Stability against breakup of charges (+4, −2, −1, −1) of masses (10, 1.5, 1, 1) in a plane

Four point charges move in a continuous plane, with H = Σ pᵢ²/2mᵢ + Σᵢ<ⱼ qᵢqⱼ/rᵢⱼ and ħ = 1. Particles 1 to 4 have charges +4, −2, −1, −1 and masses 10, 1.5, 1, 1. E is the bottom of the spectrum, at zero total momentum, with identical particles symmetric in space. Labels such as 12 name groups of particles. Is there a bound state, and by how much?

All bounds are rounded outwards (lower ones down, upper ones up). Percentages come from the printed numbers and, except the first trial function's, are rounded down.

By the HVZ theorem the continuum starts at the lowest breakup into two fragments. A trial energy proves binding only against lower bounds on those. A fragment with no attraction counts as 0, and a pair with attraction −g/r and ν = 1/mᵢ + 1/mⱼ has −2g²/ν. Triples are bounded below by a verified local energy (Barta) or by their pairs. Upper bounds come from Gaussians or from their own breakups. Rounded outwards:
12: g = 8, ν = 23/30, energy [−166.957, −166.956]
13, 14: g = 4, ν = 1.1, energy [−29.091, −29.090]
123, 124: [−176.248, −175.711], at least 5.2% below its pair 12
134: [−50.230, −50.124], at least 72% below its pair 13

The breakups, up to symmetry, are:
fragments | their charges | energy
123 + 4 | +1, −1 | [−176.248, −175.711]
12 + 34 | +2, −2 | [−166.957, −166.956]
134 + 2 | +2, −2 | [−50.230, −50.124]
13 + 24 | +3, −3 | [−29.091, −29.090]
234 + 1 | −4, +4 | 0
The lowest is 123 + 4. If the lowest breakup has oppositely charged fragments, their 1/r tail binds them. Here every breakup is of that type. So the system is bound whatever a trial function gives.

A first trial function is exp(−Σ aᵢⱼrᵢⱼ²), with a₁₂ = 170, a₁₃ = a₁₄ = 3.8 and the rest zero. Its kinetic energy is Σaν ≈ (170 × 23/30 + 2 × 3.8 × 1.1) ≈ 138.7. Each ⟨1/r⟩ is √(2π/Ω), where Ω is the pair's resistance in a network of conductances aᵢⱼ: Ω₁₂ = 0.005882, Ω₁₃ = Ω₁₄ = 0.2632, Ω₂₃ = Ω₂₄ = 0.2690, Ω₃₄ = 0.5263. The potential energy is −8 × 32.68 − 8 × 4.886 + 4 × 4.833 + 3.455 ≈ −277.7. The total, about −139.0, is 21% short of −176.248.

Sums of such Gaussians, symmetrized and with every aᵢⱼ locally optimized as a random search adds terms, under a growing cap on their widths, give in ball arithmetic the upper bounds U. Margins are relative, and rounded down.
Gaussians | U | margin below −176.248 | below −175.711 (no proof) | seconds
1 | −140.4 | −20.4% | −20.1% | 0.02
3 | −174.1 | −1.22% | −0.917% | 0.06
8 | −178.9 | 1.50% | 1.81% | 0.2
20 | −179.845 | 2.04% | 2.35% | 0.9
60 | −180.048 | 2.15% | 2.46% | 2.5
200 | −180.063 | 2.16% | 2.47% | 9.6

U first passes −176.248 with eight Gaussians. The system is bound, by at least 3.81. A separate splitting of H into triples gives E ≥ −181.47, so the binding energy is at most 5.76.

In the last trial state (⟨1/r⟩ is rounded so as to raise the energy, and ⟨r⟩ is uncertified):
pairs | qᵢqⱼ | ⟨1/r⟩ | ⟨r⟩ | ⟨r⟩ of the pair alone
12 | −8 | 41.273 | 0.0488 | 0.0479
13, 14 | −4 | 7.5806 | 0.294 | 0.138
23, 24 | +2 | 6.7220 | 0.300 | –
34 | +1 | 3.8187 | 0.448 | –